Ising model on the rectangular lattice, with J₁, J₂, J₅, W and h

The infinite rectangular lattice consists of the integer points (x, y), with metric R² = x² + 2y². Each site has a spin σ = ±1, and H = Σ J σᵢσⱼ + Σ W σᵢσⱼσₖ − Σ h σᵢ, counting each pair once, with couplings labelled by symmetry class. W acts on every image of the triangle (0,0), (1,0), (2,1) (4 per site).

class | R² | example | pairs per site
1 | 1 | (0,0) to (1,0) | 1
2 | 2 | (0,0) to (0,1) | 1
5 | 6 | (0,0) to (2,1) | 2

Bound the ground-state energy per site, E₀, for (J₁, J₂, J₅, W, h) = (3, −2, 1, −1, 2), (8, 1, −1, −1, 1), (3, 1, −1, −1, 1), (6, 1, 2, −1, 1) and (−4, 1, 1, 1, 4).

With spatial averages M = ⟨σ⟩, C = ⟨σᵢσⱼ⟩ and T = ⟨σᵢσⱼσₖ⟩, the energy per site is E = J₁C₁ + J₂C₂ + 2J₅C₅ + 4WT − hM. An inequality that holds in every state of a small cluster can be averaged over all the cluster's symmetry images. That makes it a linear constraint on these moments in any configuration, periodic or not. Below, a, b, c, … are the values on a cluster's sites, in order, and brackets give the classes of their pairs. Each step adds a constraint that the last optimum violates, and minimizes E again. The steps were picked from a wider search, with the final certificate known.

For (3, −2, 1, −1, 2), E = −2M + 3C₁ − 2C₂ + 2C₅ − 4T. Term by term, E ≥ −13 at the moments (M, C₁, C₂, C₅, T) = (1, −1, 1, −1, 1).
On the pair a (0,0), b (2,1) [in class 5], L₁ = ⟨(1−a)(1−b)⟩ = 1 − 2M + C₅ ≥ 0. It was −2 at the last optimum; now linear programming gives E ≥ −11 at (0, −1, 1, −1, 1).
On the triangle a (0,0), b (1,0), c (2,1) [ac in class 5; abc in T], ⟨(1−a)(1−b)(1−c) + (1+a)(1−b)(1+c)⟩ = 2 − 2M + 2C₅ − 2T, so L₂ = 1 − M + C₅ − T ≥ 0. It was −1; now E ≥ −9 at (1, −1, 1, 1, 1).
On (0,0), (1,0), (2,1) [ab in class 1; abc in T], ⟨(1−a)(1−b)(1−c) + (1+a)(1+b)(1−c)⟩ = 2 − 2M + 2C₁ − 2T, so L₃ = 1 − M + C₁ − T ≥ 0. It was −2, but (−1, −1, 1, −1, 1) still reaches −9.
On (0,0), (1,0) [in class 1], L₄ = ⟨(1+a)(1+b)⟩ = 1 + 2M + C₁ ≥ 0. It was −2; now E ≥ −7 at (0, −1, 1, −1, 0).
The certificate is E + 7 = 2L₂ + 2L₃ + L₄ + 2(1 − C₂), in which no term is negative. From above, a search of periodic cells suggests σ = +1 only where x ≡ 0 mod 3 (3-site cell). Per cell 2 of 3, 0 of 3 and 4 of 6 pairs are antiparallel, and the moments are (−1/3, −1/3, 1, −1/3, 1), so E₀ = −7.
Relative to the ordering energy (a uniformly random configuration’s energy minus this one’s), 7, the gap went 86%, 57%, 29%, 29%, 0, and dropping one constraint reopens it to 19% (L₂), 29% (L₃) or 29% (L₄). The simpler choice of σ = −1 only where x + y ≡ 0 mod 2 (2-site cell) has moments (0, −1, −1, −1, 0), so the certificate's nonzero term is 1 − C₂ = 2, and it lies 2·2 = 4 above the lower bound.

For (8, 1, −1, −1, 1), E = −M + 8C₁ + C₂ − 2C₅ − 4T. With L₁ to L₄, E ≥ −11 at (0, −1, −1, 1, 0).
On the parallelogram a (1,1), b (−1,0), c (0,0), d (0,1) [bc, da in class 1; cd in 2; ab in 5], one of a = b, b ≠ c, c ≠ d, d ≠ a must fail. Their failure rates obey (1 − C₅)/2 + 2(1 + C₁)/2 + (1 + C₂)/2 ≥ 1, or L₅ = 2 + 2C₁ + C₂ − C₅ ≥ 0. It was −2; now E ≥ −9 at (0, −1, 1, 1, 0).
The certificate is E + 9 = 4L₃ + (3/2)L₄ + L₅ + (1/2)(1 + C₁) + (1 − C₅). Take σ = −1 only where x ≡ 0 mod 2 (2-site cell). Per cell 2 of 2, 0 of 2 and 0 of 4 pairs are antiparallel, which matches the optimum, so E₀ = −9.
Relative to the ordering energy, 9, the gap went 22%, 0, and dropping one constraint reopens it to 56% (L₃), 33% (L₄) or 22% (L₅). For general couplings the multipliers are −4W on L₃, (−4W − h)/2 on L₄, J₂ on L₅, (2J₁ − 4J₂ + 12W + h)/2 on (1 + C₁) and −J₂ − 2J₅ on (1 − C₅). Varying h alone, the proof holds for 0 ≤ h ≤ 4.

For (3, 1, −1, −1, 1), E = −M + 3C₁ + C₂ − 2C₅ − 4T. With L₁ to L₅, E ≥ −7 at (0, 0, −1, 1, 1).
On the sites of L₂, ⟨(1−a)(1+b)(1+c) + (1+a)(1+b)(1−c)⟩ = 2 + 2M − 2C₅ − 2T, so L₆ = 1 + M − C₅ − T ≥ 0. It was −1; now E ≥ −11/2 at (1/2, 0, −1, 1, 1/2).
On (0,0), (0,1) [in class 2], L₇ = ⟨(1−a)(1−b)⟩ = 1 − 2M + C₂ ≥ 0. It was −1; now E ≥ −16/3 at (0, −1/3, −1, 1/3, 2/3).
On the parallelogram a (−1,0), b (0,0), c (0,1), d (1,1), add these lines, whose means follow the arrows:
  bc → C₂
  −(abd + acd) → −2T
Over 2⁴ states the least sum is −1, so L₈ = 1 + C₂ − 2T ≥ 0. It was −4/3; now E ≥ −5 at (1/3, −1/3, −1/3, 1, 1/3).
On a (0,0), b (1,0), c (2,0), d (0,1), e (1,1), add:
  b + e − 2(a + d) → −2M
  3(bc + de) + 2ab → 8C₁
  2(ad + be) → 4C₂
  −4cd → −4C₅
  2ae − (bd + ce) → 0, in a further class 3, with R² = 3
  −3(bcd + cde) → −6T
Over 2⁵ states the least sum is −8, so L₉ = 4 − M + 4C₁ + 2C₂ − 2C₅ − 3T ≥ 0. It was −4/3; now E ≥ −9/2 at (1/2, 0, 0, 1, 1/2).
The certificate is E + 9/2 = (3/2)L₃ + (7/8)L₆ + (1/4)L₈ + (3/8)L₉ + (3/8)(1 − C₅). Take σ = −1 only where x + 2y ≡ 0 mod 4 (4-site cell). Per cell 2 of 4, 2 of 4 and 0 of 8 pairs are antiparallel, which matches the optimum, so E₀ = −9/2.
Relative to the ordering energy, 9/2, the gap went 56%, 22%, 19%, 11%, 0, and dropping one constraint reopens it to 33% (L₃), 26% (L₆), 2.2% (L₈) or 11% (L₉). As C₂ = −L₃ − (3/4)L₆ + (1/2)L₈ + (1/4)L₉ + (1/4)(1 − C₅), any configuration within ε of E₀ has −(6/7)ε ≤ C₂ ≤ 2ε.

For (6, 1, 2, −1, 1), E = −M + 6C₁ + C₂ + 4C₅ − 4T. With L₁ to L₉, E ≥ −11 at (0, −1, −1, −1, 0).
The certificate is E + 11 = 2L₂ + (1/2)L₄ + L₈ + (11/2)(1 + C₁) + 2(1 + C₅). Take σ = −1 only where x + y ≡ 0 mod 2 (2-site cell). Per cell 2 of 2, 2 of 2 and 4 of 4 pairs are antiparallel, which matches the optimum, so E₀ = −11.
Relative to the ordering energy, 11, dropping one constraint reopens the gap to 9.1% (L₄). Dropping just L₂ or L₈ costs nothing. For general couplings the multipliers are −2J₂ − 4W on L₂, (−2J₂ − 4W − h)/2 on L₄, J₂ on L₈, (2J₁ + 2J₂ + 4W + h)/2 on (1 + C₁) and 2J₂ + 2J₅ + 4W on (1 + C₅). Varying h alone, the proof holds for −10 ≤ h ≤ 2.

For (−4, 1, 1, 1, 4), E = −4M − 4C₁ + C₂ + 2C₅ + 4T. With L₁ to L₉, E ≥ −11 at (0, 1, −1, −1, −1).
On the sites of L₃, ⟨(1−a)(1+b)(1−c) + (1+a)(1−b)(1−c)⟩ = 2 − 2M − 2C₁ + 2T, so L₁₀ = 1 − M − C₁ + T ≥ 0. It was −1; now E ≥ −7 at (0, 1, −1, −1, 0).
The certificate is E + 7 = 4L₁₀ + (1 + C₂) + 2(1 + C₅). Take σ = −1 only where y ≡ 0 mod 2 (2-site cell). Per cell 0 of 2, 2 of 2 and 4 of 4 pairs are antiparallel, which matches the optimum, so E₀ = −7.
Relative to the ordering energy, 7, the gap went 57%, 0, and dropping one constraint reopens it to 57% (L₁₀). The simpler choice of σ = +1 everywhere has moments (1, 1, 1, 1, 1), so the certificate's nonzero terms are 1 + C₂ = 2 and 1 + C₅ = 2, and it lies 2 + 2·2 = 6 above the lower bound.

The searches whose results were kept took 0.9 s.